Magnetization steps of spins 1/2 on a sawtooth ring of 6 triangles

All 12 sites have spin s = 1/2. H = Σ J Sᵢ·Sⱼ over 18 bonds:
J = 3 on 1–2, 1–12, 2–3, 3–4, 4–5, 5–6, 6–7, 7–8, 8–9, 9–10, 10–11, 11–12
J = 1 on 1–3, 1–11, 3–5, 5–7, 7–9, 9–11
Bound the lowest energy E(S) of each total spin. With M the total Sᶻ, which M are provably the ground state's in H − hM?

Bounds on E(S) are rounded outwards (lower ones down, upper ones up). Gaps, steps and percentages come from the printed numbers.

The polarized state has E(6) = 12×0.75 + 6×0.25 = 10.5. A magnon Σ uᵢS⁻ᵢ lowers this by ε if εuᵢ = Σⱼ J sⱼ(uᵢ − uⱼ). Here Σⱼ J sⱼ is 4 on {1,3,5,7,9,11} and 3 on {2,4,6,8,10,12}, which leads to ε(ε − 3)(ε − 5)(ε − 6)(ε² − (13/2)ε + 15/4)²(ε² − (15/2)ε + 45/4)² = 0. The largest ε is 6. Magnons are bosons whose hard cores and SᶻSᶻ repulsion (J > 0) only raise the energy, so E(6 − k) ≥ 10.5 − 6k, and ε is the saturation field. A mode with this ε has u = 1 on {1,3,5,7,9,11} and −1 on {2,4,6,8,10,12}.

For S = 2, split H − 4M into solvable pieces and their symmetry images, whose minima add up to a lower bound. S(A) sums the spins on the sites A, and a ⊗ b → c gives the sizes of two spins and of their sum. M′ is a piece's own M:
  2 S₁·S₂ − 2M′ is least at 1/2 ⊗ 1/2 → 0: 2×(−0.75) − 2×0 = −1.5 [12 images]
  0.5 S(1,2,3)² is least at spin 1/2: 0.5×0.75 = 0.375; likewise S(1,11,12)², S(3,4,5)², S(5,6,7)², S(7,8,9)² and S(9,10,11)²
Bonds in several pieces get their full J: 2 + 1 = 3 on 1–2 (and bonds equivalent by symmetry). The pieces' fields total 2×2 = 4 on every site. Subtract the squares' s(s+1) terms, 6.75. The sum is −12×1.5 + 6×0.375 − 6.75 = −22.5, so at M = S, E(S) ≥ −22.5 + 4S.

A moment bound minimizes ⟨H⟩ requiring only ⟨O†O⟩ ≥ 0 for spin polynomials O of a given degree (at degree 3, scalars and vectors on connected sites), and that S² acts as S(S+1) in the moments used. From degree 2 it also uses two facts about a sector's lowest state: ⟨[H, Sᵢ·Sⱼ×Sₖ]⟩ = 0, and ⟨[O, [H, O]]⟩ ≥ 0 for O = Σ c Sᵢ·Sⱼ. At S = 2 the sizes are 9 (<0.1 s), 154 (0.2 s) and 434 (0.5 s) moments. Certified bounds on E(S), with the pieces retuned for each S:
S | multiplets | magnons ≥ | pieces ≥ | degree 1 ≥ | degree 2 ≥ | degree 3 ≥ | trial ≤
5 | 11 | 4.500 | 4.000 | −7.501 | 4.221 | 4.499 | 4.500
4 | 54 | −1.500 | −2.500 | −12.501 | −1.885 | −1.454 | −1.389
3 | 154 | −7.500 | −9.000 | −16.501 | −7.325 | −6.991 | −6.890
2 | 275 | −13.500 | −14.500 | −19.501 | −11.726 | −11.378 | −11.277
1 | 297 | −19.500 | −16.500 | −21.501 | −14.238 | −14.137 | −14.103
0 | 132 | −25.500 | −16.500 | −22.501 | −15.077 | −15.077 | −15.076

Relative to the spectrum's width, about 10.5 + 15.076 = 25.576, the worst gaps to the trial energies are 41% for magnons (at S = 0), 13% for pieces (at S = 2), 47% for degree 1 (at S = 5), 1.9% for degree 2 (at S = 4) and 0.39% for degree 3 (at S = 2).

M = S is lowest wherever its trial energy − hS is below the lower bound − hS′ of every other spin S′. That proves these steps below saturation:
  M = 0 between h = 0 and −14.137 + 15.076 = 0.939
  M = 1 between h = −14.103 + 15.077 = 0.974 and −11.378 + 14.103 = 2.725
  M = 2 between h = −11.277 + 14.137 = 2.86 and −6.991 + 11.277 = 4.286
  M = 3 between h = −6.89 + 11.378 = 4.488 and −1.454 + 6.89 = 5.436
  M = 4 between h = −1.389 + 6.991 = 5.602 and 4.5 + 1.389 = 5.889
  M = 5 between h = 4.5 + 1.454 = 5.954 and 10.5 − 4.5 = 6
The widest of these, at 1/6 of the full M, spans 29% of the saturation field.